A sum of squares for the transverse-field Ising model on a graph of seven sites and twelve bonds

Each site has a spin ½ with Pauli matrices X, Y, Z, and a string is a product of these. Enclose the lowest eigenvalue E₀ of
  (a) H = −4Z₁Z₂ − 2Z₁Z₃ − 3Z₂Z₃ − 4Z₂Z₄ − 4Z₂Z₅ − 3Z₃Z₄ − 3Z₃Z₅ − 2Z₃Z₆ − 2Z₃Z₇ − 4Z₄Z₅ − 4Z₄Z₇ − 4Z₅Z₆ − 3X₁ − 3X₂ − 3X₃ − 3X₄ − 3X₅ − 3X₆ − 3X₇
  (b) H = −2Z₁Z₂ − 2Z₁Z₃ − 3Z₂Z₃ − Z₂Z₄ − Z₂Z₅ − 3Z₃Z₄ − 3Z₃Z₅ − 2Z₃Z₆ − 2Z₃Z₇ − Z₄Z₅ − 2Z₄Z₇ − 2Z₅Z₆ − 4X₁ − 3X₂ − 3X₃ − 3X₄ − 3X₅ − 4X₆ − 4X₇

Bounds are rounded outwards (lower ones down, upper ones up). Unless stated otherwise, percentages come from the rounded numbers as printed.

(a) Giving each term its own lowest eigenvalue, E₀ ≥ −60. The aim is to write the energy as a constant plus squares A†A, whose means cannot be negative. H is unchanged by the site permutations (1 6 7)(2 5 4) and (1 6)(2 5). Average the ground state over the group that these generate, and write ≃ between operators that then have equal means. Then H ≃ −12Z₁Z₂ − 6Z₁Z₃ − 9Z₂Z₃ − 12Z₂Z₄ − 9X₁ − 9X₂ − 3X₃. In A†A, two strings with real coefficients leave a cross term only if they commute, and a relative factor i reverses that. Take
  A₁ = 8 − 6Z₄Z₅ − 3X₄ − iY₃Z₄ − iY₄Z₇
    A₁†A₁ = 111 − 96Z₄Z₅ − 48X₄ + 12X₄Z₅Z₇ + 6Y₃Y₄ − 6Z₄Z₇ ≃ 111 − 96Z₂Z₄ − 48X₂ + 12Z₁X₂Z₄ + 6Y₂Y₃ − 6Z₁Z₂
  A₂ = 6 − 2Z₃Z₇ − 3Z₄Z₇ − 3X₇ + iZ₂Y₄
    A₂†A₂ = 59 − 24Z₃Z₇ − 36Z₄Z₇ − 36X₇ + 12Z₃Z₄ − 6Z₂X₄Z₇ ≃ 59 − 24Z₁Z₃ − 36Z₁Z₂ − 36X₁ + 12Z₂Z₃ − 6Z₁X₂Z₄
  A₃ = 4Z₃ − 4Z₅ − iY₃ + iY₅
    A₃†A₃ = 34 − 32Z₃Z₅ − 8X₃ − 8X₅ − 2Y₃Y₅ ≃ 34 − 32Z₂Z₃ − 8X₃ − 8X₂ − 2Y₂Y₃
Let W = A₁†A₁ + 2A₂†A₂ + 3A₃†A₃, and compare it with the energy term by term:
operator | coefficient in W | in 8H
Z₁Z₂ | −6 + 2·(−36) = −78 | −96
Z₁Z₃ | 2·(−24) = −48 | −48
Z₂Z₃ | 2·12 + 3·(−32) = −72 | −72
Z₂Z₄ | −96 | −96
X₁ | 2·(−36) = −72 | −72
X₂ | −48 + 3·(−8) = −72 | −72
X₃ | 3·(−8) = −24 | −24
Z₁X₂Z₄ | 12 + 2·(−6) = 0 | 0
Y₂Y₃ | 6 + 3·(−2) = 0 | 0
1 | 111 + 2·59 + 3·34 = 331 | 0
So 8H ≃ W − 331 − 18Z₁Z₂. As ⟨W⟩ ≥ 0 and no string's mean exceeds 1 in size, E₀ ≥ (−331 − 18)/8 = −349/8 = −43.625.

For an upper bound, take these blocks side by side (unnormalized, with Z = 1 on ↑):
  4|↑⟩ + |↓⟩ on site 1, with ⟨X₁⟩ = 8/17, ⟨Z₁⟩ = 15/17
  7|↑⟩ + |↓⟩ on site 2, with ⟨X₂⟩ = 7/25, ⟨Z₂⟩ = 24/25
  7|↑⟩ + |↓⟩ on site 3, with ⟨X₃⟩ = 7/25, ⟨Z₃⟩ = 24/25
  7|↑⟩ + |↓⟩ on site 4, with ⟨X₄⟩ = 7/25, ⟨Z₄⟩ = 24/25
  7|↑⟩ + |↓⟩ on site 5, with ⟨X₅⟩ = 7/25, ⟨Z₅⟩ = 24/25
  4|↑⟩ + |↓⟩ on site 6, with ⟨X₆⟩ = 8/17, ⟨Z₆⟩ = 15/17
  4|↑⟩ + |↓⟩ on site 7, with ⟨X₇⟩ = 8/17, ⟨Z₇⟩ = 15/17
A term's mean is the product of its parts' means in the blocks. This gives ⟨H⟩ = −4·(15/17)·(24/25) − 2·(15/17)·(24/25) − 3·(24/25)·(24/25) − 4·(24/25)·(24/25) − 4·(24/25)·(24/25) − 3·(24/25)·(24/25) − 3·(24/25)·(24/25) − 2·(24/25)·(15/17) − 2·(24/25)·(15/17) − 4·(24/25)·(24/25) − 4·(24/25)·(15/17) − 4·(24/25)·(15/17) − 3·(8/17) − 3·(7/25) − 3·(7/25) − 3·(7/25) − 3·(7/25) − 3·(8/17) − 3·(8/17) ≤ −42.1959.

Hence −43.625 ≤ E₀ ≤ −42.1959, a gap of 3.4% of the trial energy's depth below the spectrum's mean (at 0). Numerically (uncertified) E₀ ≈ −42.3940, so the lower bound has 86% of the slack. Of the unrounded lower bound's slack in the ground state, in shares rounded to add up, the squares in turn hold 60%, 14%, 2%, and the leftover terms 24%.

(b) Term by term, E₀ ≥ −48. Average as before. Then H ≃ −6Z₁Z₂ − 6Z₁Z₃ − 9Z₂Z₃ − 3Z₂Z₄ − 12X₁ − 9X₂ − 3X₃. Take
  A₁ = 3Z₂Z₄ + 2Z₂Z₅ − 3Z₃Z₅ − 4X₃ − 3iY₂Z₃ + 2iZ₂Y₃ − 3iY₃Z₄
    A₁†A₁ = 60 + 12Z₄Z₅ − 18Z₂Z₃Z₄Z₅ − 24Z₂X₃Z₄ − 18X₂Z₃Z₄ + 4Z₂Z₃ − 28Z₂X₃Z₅ − 12X₂Z₃Z₅ + 18X₃Z₄Z₅ + 24Y₂Y₃ − 24Z₃Z₄ − 12X₂X₃ − 12Z₂Z₄ ≃ 60 − 18Z₂Z₃Z₄Z₅ − 34Z₂X₃Z₄ − 30Z₂Z₃X₄ − 20Z₂Z₃ + 24Y₂Y₃ − 12X₂X₃
  A₂ = 9 − 7Z₂Z₃ − Z₂Z₄ − Z₄Z₅ − 2X₃ − 2X₄ + 5iY₂Z₃ − iY₃Z₄
    A₂†A₂ = 166 − 126Z₂Z₃ − 18Z₂Z₄ − 18Z₄Z₅ − 36X₃ − 36X₄ + 10Z₃Z₄ + 14Z₂Z₃Z₄Z₅ + 28Z₂Z₃X₄ − 70X₂ + 18Z₂X₃Z₄ + 2Z₂Z₅ − 10X₂Z₃Z₄ + 4X₃Z₄Z₅ + 8X₃X₄ − 20Y₂Y₃ + 4Y₃Y₄ ≃ 166 − 116Z₂Z₃ − 34Z₂Z₄ − 36X₃ − 106X₂ + 14Z₂Z₃Z₄Z₅ + 18Z₂Z₃X₄ + 22Z₂X₃Z₄ + 8X₂X₃ − 16Y₂Y₃
  A₃ = 3Z₁ − Z₂ − Z₃ − 2iY₁
    A₃†A₃ = 15 − 6Z₁Z₂ − 6Z₁Z₃ − 12X₁ + 2Z₂Z₃
Let W = 2A₁†A₁ + 3A₂†A₂ + 36A₃†A₃:
operator | in W | in 36H
Z₁Z₂ | 36·(−6) = −216 | −216
Z₁Z₃ | 36·(−6) = −216 | −216
Z₂Z₃ | 2·(−20) + 3·(−116) + 36·2 = −316 | −324
Z₂Z₄ | 3·(−34) = −102 | −108
X₁ | 36·(−12) = −432 | −432
X₂ | 3·(−106) = −318 | −324
X₃ | 3·(−36) = −108 | −108
Z₂Z₃Z₄Z₅ | 2·(−18) + 3·14 = 6 | 0
Z₂X₃Z₄ | 2·(−34) + 3·22 = −2 | 0
Z₂Z₃X₄ | 2·(−30) + 3·18 = −6 | 0
Y₂Y₃ | 2·24 + 3·(−16) = 0 | 0
X₂X₃ | 2·(−12) + 3·8 = 0 | 0
1 | 2·60 + 3·166 + 36·15 = 1158 | 0
So 36H ≃ W − 1158 − 8Z₂Z₃ − 6Z₂Z₄ − 6X₂ − 6Z₂Z₃Z₄Z₅ + 2Z₂X₃Z₄ + 6Z₂Z₃X₄. Thus E₀ ≥ (−1158 − 8 − 6 − 6 − 6 − 2 − 6)/36 = −298/9 ≥ −33.1112.

For an upper bound, take these blocks side by side:
  2|↑⟩ + |↓⟩ on site 1, with ⟨X₁⟩ = 4/5, ⟨Z₁⟩ = 3/5
  4|↑⟩ + |↓⟩ on site 2, with ⟨X₂⟩ = 8/17, ⟨Z₂⟩ = 15/17
  7|↑⟩ + |↓⟩ on site 3, with ⟨X₃⟩ = 7/25, ⟨Z₃⟩ = 24/25
  4|↑⟩ + |↓⟩ on site 4, with ⟨X₄⟩ = 8/17, ⟨Z₄⟩ = 15/17
  4|↑⟩ + |↓⟩ on site 5, with ⟨X₅⟩ = 8/17, ⟨Z₅⟩ = 15/17
  2|↑⟩ + |↓⟩ on site 6, with ⟨X₆⟩ = 4/5, ⟨Z₆⟩ = 3/5
  2|↑⟩ + |↓⟩ on site 7, with ⟨X₇⟩ = 4/5, ⟨Z₇⟩ = 3/5
This gives ⟨H⟩ = −2·(3/5)·(15/17) − 2·(3/5)·(24/25) − 3·(15/17)·(24/25) − (15/17)·(15/17) − (15/17)·(15/17) − 3·(24/25)·(15/17) − 3·(24/25)·(15/17) − 2·(24/25)·(3/5) − 2·(24/25)·(3/5) − (15/17)·(15/17) − 2·(15/17)·(3/5) − 2·(15/17)·(3/5) − 4·(4/5) − 3·(8/17) − 3·(7/25) − 3·(8/17) − 3·(8/17) − 4·(4/5) − 4·(4/5) ≤ −31.2669.

Hence −33.1112 ≤ E₀ ≤ −31.2669, a gap of 5.9% of the trial energy's depth below the spectrum's mean (at 0). Numerically E₀ ≈ −31.6690, so the lower bound has 78% of the slack. The squares hold 32%, 17%, 15%, and the leftover terms 36%.